A renormalized lower bound for the spin-1 Ising chain with single-ion anisotropy, rhombic anisotropy and a field along z

Each site n ∈ ℤ has a spin Sₙ of length 1 (ħ = 1), and

H = Σₙ [−SˣₙSˣₙ₊₁ − 0.5 [(Sᶻₙ)² + (Sˣₙ)² − (Sʸₙ)²] − Sᶻₙ].

Bound the ground-state energy per site, e, by consistent marginals that a matrix-product tensor compresses.

Bounds are rounded outwards (lower ones down, upper ones up). Gaps come from the printed numbers.

Take the matrix-product state with A(+) = [[25, −4], [−4, 11]], A(0) = [[14, 8], [8, −8]] and A(−) = [[10, 1], [1, 6]]. On the entries 11, 12, 22 of a symmetric M, its transfer map M → ΣAMAᵀ is [[921, 44, 81], [22, 304, −102], [81, −204, 221]], with leading eigenvalue 930.61. Contracting with the fixed point [[0.902, 0.016], [0.016, 0.098]] (shown rounded) on both sides gives ⟨SˣₙSˣₙ₊₁⟩ = 0.62749, ⟨(Sᶻₙ)²⟩ = 0.76865, ⟨(Sˣₙ)² − (Sʸₙ)²⟩ = 0.52941 and ⟨Sᶻₙ⟩ = 0.55337, so e ≤ −1.8298. Bond dimension χ = 32 gives e ≤ −1.83063. The best product state found has −1.81250, which puts the correlation energy at about 0.01813. Gaps to −1.83063, in brackets below, are fractions of that.

Minimizing the energy over density matrices of a window whose left and right marginals agree gives e ≥ −1.940 on 2 sites (603%), −1.876 on 3 (250%), −1.856 on 4 (140%) and −1.847 on 5 (90%), the last in 1 s.

Beyond four sites, keep only ω = (1⊗W⊗1)ρ(1⊗W⊗1)ᵀ, of side 9χ², where W sends the inner spins to the product of their matrices: ++ → [[641, −144], [−144, 137]], +0 → [[318, 232], [32, −120]], +− → [[246, 1], [−29, 62]], 0+ → [[318, 32], [232, −120]], 00 → [[260, 48], [48, 128]], 0− → [[148, 62], [72, −40]], −+ → [[246, −29], [1, 62]], −0 → [[148, 72], [62, −40]], −− → [[101, 16], [16, 37]], and so on. If R and L multiply in one more spin's matrix on the right and on the left, the next length's ω′ ⪰ 0 has tr_right ω′ = (1⊗R)ω(1⊗R)ᵀ and tr_left ω′ = (L⊗1)ω(L⊗1)ᵀ. The state is also averaged over the rotation by π about z, which the four-site ρ must respect. The true state meets all these conditions whatever the tensor, so each entry below is a lower bound on e. A column ends when it stalls, closes the gap or reaches a preset length.

sites | side of ρ | the tensor above | a χ = 3 tensor with energy −1.83050
6 | 729 | −1.842 (63%), 0.1 s | −1.842 (63%), 0.9 s
8 | 6561 | −1.8364 (32%), 0.2 s | −1.8363 (31%), 3 s
12 | 3¹² | −1.8331 (14%), 0.4 s | −1.8330 (13%), 6 s
16 | 3¹⁶ | −1.8321 (8.1%), 0.6 s | −1.8319 (7.0%), 10 s
24 | 3²⁴ | −1.83152 (4.9%), 1 s | −1.83111 (2.6%), 18 s
32 | 3³² | −1.83142 (4.4%), 2 s | not run

Compression leaves a gap of 0.00048 at best in this table, 34 times smaller than the 0.01637 of five full sites. A random χ = 2 tensor gives −1.8394 (48%) on 12 sites. Altogether −1.83111 ≤ e ≤ −1.83063. The lower bound comes from the table's entry for 24 sites and χ = 3, and the upper from the state with χ = 32, by separate certificates that are not printed.

uncertified mean | optimum on 24 sites, χ = 3 | a trial state of large χ
SˣₙSˣₙ₊₁ | 0.5975 | 0.6061
(Sᶻₙ)² | 0.7859 | 0.7807
(Sˣₙ)² − (Sʸₙ)² | 0.5303 | 0.5296
Sᶻₙ | 0.5755 | 0.5693